Casimir bounds for spins 2 on a triangulated polyhedron with 10 vertices

All 10 sites have spin s = 2. H = Σ J Sᵢ·Sⱼ over 24 bonds:
J = 1 on the path 1–2–…–10, 1–4, 1–9, 2–4, 2–5, 2–9, 3–5, 4–8, 4–9, 5–7, 5–8, 5–9, 6–8, 7–9, 7–10, 8–10
Bound E₀, the lowest of its 9,765,625 energies, by splitting H into solvable pieces.

Bounds are rounded outwards (lower ones down, upper ones up). Gaps, the slack and its shares come from the printed numbers.

If H is a sum of pieces, E₀ is at least the sum of their lowest eigenvalues. S(A) sums the spins on the sites A, so S(A)² = Σ s(s+1) + 2Σ Sᵢ·Sⱼ. Two such spins of sizes a and b, coupled to c (written a ⊗ b → c), have S(A)·S(B) = [c(c+1) − a(a+1) − b(b+1)]/2. Images are under the 4 symmetries generated by (1 3)(5 9)(6 10) and (1 6)(2 7)(3 10)(4 8)(5 9).

Minimizing each bond, E₀ ≥ −24×2×(2 + 1) = −144. That would need S₅·S(2,3,4,6,7,8,9) = −7×6 = −42, below its minimum −30.

A star is a site with some of its neighbours. A linear program shares the couplings among stars:
  0.5 S₅·S(2,3,4,6,7,8,9) ≥ −0.5×2×(14 + 1) = −15; likewise S₉·S(1,2,4,5,7,8,10)
  0.5 S₄·S(1,2,3,5,8,9) ≥ −0.5×2×(12 + 1) = −13; likewise S₈·S(4,5,6,7,9,10)
  0.5 S₂·S(1,3,4,5,9) ≥ −0.5×2×(10 + 1) = −11; likewise S₇·S(5,6,8,9,10)
  0.5 S₁·S(2,4,9) ≥ −0.5×2×(6 + 1) = −7; likewise S₃·S(2,4,5), S₆·S(5,7,8) and S₁₀·S(7,8,9)
Pairs in several pieces get their full J: 2×0.5 = 1 on 1–2, 1–4, 1–9, 2–4, 2–5, 4–5, 4–8, 5–9 (and pairs equivalent by symmetry). So E₀ ≥ −2×15 − 2×13 − 2×11 − 4×7 = −106. No weights do better: ⟨Sᵢ·Sⱼ⟩ = −5 on 1–2, 1–4, 2–3, 3–4, 6–7, 6–8, 7–10, 8–10; −4 on 1–9, 2–4, 2–5, 2–9, 3–5, 4–5, 4–8, 4–9, 5–6, 5–7, 5–8, 7–8, 7–9, 8–9, 9–10; −6 on 5–9 obeys all such inequalities at this energy. But it makes S(1,2,4,9)² = 24 + 2×(−2×5 − 4×4) = −28, below its minimum 0.

Adding triangles and tetrahedra:
  0.25 S(1,2,4,9)² ≥ 0; likewise S(2,3,4,5)², S(5,6,7,8)² and S(7,8,9,10)²
  0.25 S₄·S(1,3,8) ≥ −0.25×2×(6 + 1) = −3.5; likewise S₈·S(4,6,10)
  0.25 S(4,5,8,9)² ≥ 0
  0.25 S(1,2,9)² ≥ 0; likewise S(2,3,5)², S(5,6,7)² and S(7,9,10)²
  0.25 S₄·S(1,3) ≥ −0.25×2×(4 + 1) = −2.5; likewise S₈·S(6,10)
  0.5 S₅·S₉ ≥ −0.5×2×(2 + 1) = −3
Pairs in several pieces get their full J: 2×0.5 = 1 on 1–2, 1–9, 2–4, 2–5, 4–5, 5–9; 0.5 + 2×0.25 = 1 on 1–4, 4–8 (and pairs equivalent by symmetry). Subtract the squares' s(s+1) terms, 8×6 = 48. So E₀ ≥ −2×3.5 − 2×2.5 − 3 − 48 = −63. Bicliques such as S(2,4)·S(1,3,5,9) gain nothing.

S(A)², S(B)² and S(A)·S(B) commute, so mixed pieces are solvable too, bonded or not:
  0.2 S(2,7)·S(4,5,8,9) + 0.25 S(4,5,8,9)² is least at 4 ⊗ 2 → 2: 0.2×(−10) + 0.25×6 = −0.5
  S₁·S(2,4,9) + 0.25 S(2,4,9)² is least at 2 ⊗ 4 → 2: (−10) + 0.25×20 = −5 [4 images]
  0.3 S(2,7)·S(5,9) + 0.25 S(5,9)² is least at 4 ⊗ 3 → 1: 0.3×(−15) + 0.25×12 = −1.5
  −0.2 S₂·S(4,8) + 0.125 S(4,8)² is least at 2 ⊗ 1 → 3: −0.2×2 + 0.125×2 = −0.15 [2 images]
Pairs in several pieces get their full J: 2×0.5 + 0.2 − 0.2 = 1 on 2–4; 0.5 + 0.3 + 0.2 = 1 on 2–5; 0.2 − 0.2 = 0 on 2–8; 2×0.5 = 1 on 4–5, 5–9; 0.5 + 2×0.25 = 1 on 4–8 (and pairs equivalent by symmetry). Subtract the squares' s(s+1) terms, 5×6 = 30. So E₀ ≥ −0.5 − 4×5 − 1.5 − 2×0.15 − 30 = −52.3.

Any state's mean energy bounds E₀ from above. A collinear state with 2, 4, 7, 8 down frustrates 1–9, 2–4, 3–5, 4–8, 5–6, 5–9, 7–8, 9–10 and gives −16×4 + 8×4 = −32. In a coupled state Sᵢ acts as gᵢS(A) (projection theorem), with g = 1 at first. Joining A to B adds the energy K times the product S(A)·S(B), where K = Σ J gᵢgⱼ over the bonds between them:
  Align S(1,8) to 4: g = 1/2.
  Align S(2,5) to 4: g = 1/2, inner bonds 1×4 = 4.
  Align S(6,9) to 4: g = 1/2.
  S(1,8) with S₄, 4 ⊗ 2 → 2: product (6 − 20 − 6)/2 = −10, K = 2×1×(1/2) = 1, energy −10; g scales by (20 − 10)/6 = 5/3 and −2/3.
  S(1,4,8) with S₇, 2 ⊗ 2 → 4: product (20 − 6 − 6)/2 = 4, K = 1×(5/6) = 5/6, energy 10/3; g scales by 1/2 and 1/2.
  S(1,4,7,8) with S₁₀, 4 ⊗ 2 → 2: product (6 − 20 − 6)/2 = −10, K = 1×(1/2) + 1×(5/12) = 11/12, energy −55/6; g scales by (20 − 10)/6 = 5/3 and −2/3.
  S(2,5) with S₃, 4 ⊗ 2 → 2: product (6 − 20 − 6)/2 = −10, K = 2×1×(1/2) = 1, energy −10; g scales by (20 − 10)/6 = 5/3 and −2/3.
  S(2,3,5) with S(6,9), 2 ⊗ 4 → 2: product (6 − 6 − 20)/2 = −10, K = 3×1×(1/2)×(5/6) = 1.25, energy −12.5; g scales by (6 − 10)/6 = −2/3 and 5/3.
  S(1,4,7,8,10) with S(2,3,5,6,9), 2 ⊗ 2 → 0: product (0 − 6 − 6)/2 = −6, K = 2×1×(−5/9)×(25/36) + 3×1×(25/36)×(5/6) + 2×1×(−5/9)×(−5/9) + 1×(−5/9)×(4/9) + 2×1×(−5/9)×(5/6) + 2×1×(5/6)×(5/6) + 1×(−2/3)×(5/6) = 805/648, energy −805/108.
So E₀ ≤ 4 − 2×10 + 10/3 − 55/6 − 12.5 − 805/108 = −4513/108, with S = 0.

method | certified E₀ | relative gap to −46.653
24 bonds | ≥ −144.000 | 209%
+ 422 stars | ≥ −106.000 | 127%
+ 29 triangles and tetrahedra | ≥ −63.000 | 35%
+ 91 bicliques | ≥ −63.000 | 35%
8 pieces as above | ≥ −52.300 | 12%
best mixed pieces found (0.6 s) | ≥ −50.082 | 7.4%
SDP, ⟨O†O⟩ ≥ 0 for O linear in the spins (16 moments, <0.1 s) | ≥ −56.914 | 22%
SDP, O quadratic (308 moments, 0.3 s) | ≥ −48.096 | 3.1%
collinear | ≤ −32.000 | 31%
coupled | ≤ −41.787 | 10%
matrix-product state (80 multiplets kept, S = 0, 3 s) | ≤ −46.653 | 0

Uncertified ⟨Sᵢ·Sⱼ⟩, averaged over images, in the matrix-product state (coupled state in brackets): −3.33 (−2.96) on 1–2, −3.97 (−2.79) on 1–4, −1.55 (−2.33) on 1–9, 2.47 (0.74) on 2–4, −1.83 (−0.39) on 2–5, −0.53 (−0.06) on 4–5, −3.94 (−5.00) on 4–8, −2.82 (−4.17) on 5–9. The last split's slack, −46.653 + 52.3 = 5.647, divides among its pieces by how far their means in that state (from unrounded correlations) exceed their minima:
piece | mean | minimum | share with images
S₁·S(2,4,9) + 0.25 S(2,4,9)² | −4.29 | −5 | 50%
0.2 S(2,7)·S(4,5,8,9) + 0.25 S(4,5,8,9)² | 0.86 | −0.5 | 24%
0.3 S(2,7)·S(5,9) + 0.25 S(5,9)² | −0.61 | −1.5 | 16%
−0.2 S₂·S(4,8) + 0.125 S(4,8)² | 0.13 | −0.15 | 10%